Onsager's bound for 56 ions in a round harmonic trap

56 classical point ions move in three dimensions: 20 of kind A (charge q = 3, stiffness s = 1), 3 of kind B (charge q = 1, stiffness s = 3), 25 of kind C (charge q = 1, stiffness s = 4) and 8 of kind D (charge q = 1, stiffness s = 8). A pair at distance r has the energy qq′/r, and the trap gives each particle qsρ²/2, where ρ is its distance from the centre. Enclose the lowest energy E₀.

Bounds are rounded outwards (lower ones down, upper ones up). Percentage gaps come from the printed bounds.

Onsager's idea is to smear each charge over a ball of radius a. By Newton's theorem that can only lower the repulsions, and it adds the self-energy 3q²/(5a). The result is a charged fluid, whose energy is convex in its density, so it can't lie below the fluid's equilibrium.

The fluid. A layer that encloses the charge y balances at ρ³ = y/s, and adds (3/2)(sy²)^(1/3) per unit charge, whose integral is 0.9(sy⁵)^(1/3). Stiffer kinds lie inside, with empty gaps between them.
kind | y | ρ | energy
D | 0 to 8 | 0 to 1 | 57.60
C | 8 to 33 | 1.26 to 2.021 | 439.33
B | 33 to 36 | 2.224 to 2.289 | 68.78
A | 36 to 96 | 3.302 to 4.579 | 1458.21
The total is 2023.92.

Smearing also raises a particle's trap energy by (3/10)qsa². The two costs are least at a³ = q/s, when the ball has the fluid's density, and then total 0.9q²/a. The table uses the unrounded a.
kind | a | cost each | cost in all
A | 1.4422 | 5.61623 | 112.32
B | 0.6934 | 1.29802 | 3.89
C | 0.63 | 1.42866 | 35.72
D | 0.5 | 1.8 | 14.40
Subtracting 166.33 gives E₀ ≥ 1857.5.

The best of 300 numerical descents gives 1857.5 ≤ E₀ ≤ 1872.9. Its particles lie at these ρ:
kind | fluid | crystal | 2a | median distance to the nearest particle of any kind
A | 3.30–4.58 | 20 at 3.87–3.90 | 2.88 | 2.32
B | 2.22–2.29 | 3 at 2.07 | 1.39 | 1.21
C | 1.26–2.02 | 25 at 1.62–1.69 | 1.26 | 1.11
D | 0.00–1.00 | 8 at 0.66–0.71 | 1.00 | 0.79

Overlapping balls account for 0.4% of the gap (uncertified, from unrounded values): 10 BC pairs within 1.32, the closest at 1.19 (under 0.1%); 55 CC pairs within 1.26, the closest at 1.08 (0.1%); 12 CD pairs within 1.13, the closest at 1.04 (under 0.1%) and 16 DD pairs within 1.00, the closest at 0.78 (0.3%). The rest is the smeared crystal's energy above the fluid's. Relative to the correlation energy, 151.0, by which the crystal undercuts the 2023.92 of the fluid, the gap is 10%. Other shapes, each at its best size, do no better:
smearing | lower bound | gap
hollow spheres | 1849.2 | 16%
Gaussian clouds | 1851.9 | 14%
balls of one radius, 0.975 | 1824.5 | 32%

By the virial theorem the trap holds a third of E₀, so in any ground state its energy is between 619.1 and 624.3.